Lower bounds from spin-reflection positivity for a C₁₂H₁₂ hydrocarbon with one hexagon in the Pariser–Parr–Pople model

The molecule is C₁₂H₁₂, with the SMILES C=CC=Cc1ccc(C=C)cc1. Its 12 carbons, numbered in that order, have one π orbital each, and the 12 bonds are 1–2–…–10, 11–12, 5–12 and 8–11. The Hamiltonian is H = −t Σ hᵢⱼ + U Σ nᵢ↑nᵢ↓ + Σ Vᵢⱼ(nᵢ − 1)(nⱼ − 1), where hᵢⱼ = Σσ (c†ᵢσ cⱼσ + h.c.) hops along a bond. Here t = 2.4 eV and U = 11.13 eV. The geometry is idealized as flat, with bonds of 1.4 Å, regular rings, radial bonds from the rings and 120° angles in the chains; 1–2–3–4, 2–3–4–5, 3–4–5–6 and 11–8–9–10 are trans. The last sum has each pair of atoms once. At r Å apart, Vᵢⱼ is the Mataga–Nishimoto form U/(1 + Ur/14.4) rounded to 0.01 eV, which at the shortest distances gives 5.35 eV at 1.40 Å, 3.87 eV at 2.425 Å and 3.52 eV at 2.80 Å.

E(M) is the lowest energy of this finite lattice model with 12 π electrons and Sᶻ = M, that is, with total spin at least M. We certify these energies and the spin gap.

Bounds are rounded outwards (lower ones down, upper ones up), unless marked ≈. Differences and percentages come from the printed numbers, and errors marked < are rounded up.

Atoms 1, 3, 5, 7, 9 and 11 form one sublattice, against six in the other, and we start from half the difference, M = 0. Exchange particles and holes for the down spins, with a sign on one sublattice. A state becomes a 924×924 matrix W, indexed by the occupations a of six up electrons and b of six down holes. H acts as L(W) = TW + WT + D∘W, where T is the spinless hopping, ∘ multiplies entries, and D(a, b) = ½Σᵢⱼ Vᵢⱼ(aᵢ − bᵢ)(aⱼ − bⱼ) with Vᵢᵢ = 11.13 eV. Moving one electron from atom 1 to 2 costs D = 11.13 − 5.35 = 5.78 eV. The matrix V has no eigenvalue below 4.53 eV, so the cross term −a·Vb is minus a Gram matrix.

Replacing a Hermitian W by |W| can't raise that term and changes no other, so some lowest state has W₀ ⪰ 0 (Lieb). If W ≻ 0 and L(W) ⪰ eW, then E(0) tr(W₀W) = tr(W₀L(W)) ≥ e tr(W₀W). This matrix form of Barta's bound needs only 924×924 factorizations for 853,776 amplitudes. The Hückel levels are ±5.338, ±4.266, ±3.394, ±2.400, ±2.028 and ±1.016 eV. W = 1 has L(W) = 2T, so the lowest six give e ≈ 2×(−18.442) = −36.884 eV. The best determinant found gives −19.52519 eV and a converged Lanczos vector −22.34627 eV. Errors below are measured from the latter, as shares of the correlation energy between the two, 2.82108 eV.

The matrix exp(−βT) is a projected spin-density-wave state, and multiplying its entries by exp(−gD), a Jastrow factor, keeps it positive (β and g are in 1/eV). With tr W² = 1 and δ = 10⁻⁷ added to the diagonal, the largest e and the Rayleigh quotient bracket E(0) (a dash is below −100):

β | g = 0 | g = 0.02 | g = 0.05 | g = 0.07 | g = 0.1
0.15 | [−26.7, −15.7] | [−27.4, −14.8] | [−28.4, −13.2] | [−29.1, −12.2] | [−30.0, −10.7]
0.3 | [−75, −20.0] | [−30.1, −19.9] | [−24.6, −19.2] | [−25.3, −18.5] | [−26.4, −17.0]
0.4 | [–, −20.3] | [−65, −20.8] | [−23.8, −20.8] | [−24.0, −20.4] | [−25.1, −19.3]
0.7 | [–, −19.6] | [–, −20.7] | [−45, −21.81] | [−29.5, −22.03] | [−27.1, −21.73]
1.5 | [–, −18.7] | [–, −20.0] | [−83, −21.42] | [−64, −21.88] | [−48, −21.95]
3 | [–, −18.5] | [–, −19.9] | [–, −21.3] | [–, −21.80] | [–, −21.90]

The best lower bound here, at β = 0.4 and g = 0.05, errs by 52%, and the best upper bound, at β = 0.7 and g = 0.07, by 11%. Lanczos vectors grown from W = 1 needn't be positive, so δ is tuned for their lower bounds.

steps | least eigenvalue of W | δ | E(0) ≥ | error | E(0) ≤ | error
4 | −0.04 | 0.1 | −29.12 | 240% | −17.517 | 171%
8 | −0.01 | 0.1 | −25.79 | 122% | −21.686 | 23%
12 | −0.004 | 0.1 | −28.50 | 218% | −22.301 | 1.6%
16 | −6×10⁻⁴ | 0.01 | −26.86 | 160% | −22.3435 | 0.098%
24 | −3×10⁻⁵ | 3×10⁻⁴ | −23.66 | 47% | −22.34626 | 0.00035%
32 | −5×10⁻⁷ | 10⁻⁵ | −22.377 | 1.1% | −22.34627 | <0.0004%

After 87 Lanczos steps, W's eigenvalues begin 0.831, 0.287, 0.235, 0.188 and 0.167, and 14 of the 924 are below 10⁻⁷. With δ = 10⁻⁹ it proves −22.34628 ≤ E(0) ≤ −22.34627 eV, in 10 s. Other sectors go the same way.

M | size of W | free electrons | E(M) ≥ | E(M) ≤ | E(M) − E(M − 1)
0 | 924 | −36.884 | −22.3463 | −22.3462 | –
1 | 792 | −34.852 | −20.9415 | −20.9414 | [1.4047, 1.4049]
2 | 495 | −30.796 | −18.4957 | −18.4956 | [2.4457, 2.4459]
3 | 220 | −25.996 | −15.5693 | −15.5692 | [2.9263, 2.9265]
4 | 66 | −19.208 | −11.3331 | −11.3330 | [4.2361, 4.2363]
5 | 12 | −10.676 | −6.0981 | −6.0980 | [5.2349, 5.2351]
6 | 1 | 0.000 | 0.0000 | 0.0000 | [6.0980, 6.0981]

So the ground state is a singlet, and the lowest state of higher spin is 1.4047 to 1.4049 eV above it, against 2.032 eV for free electrons.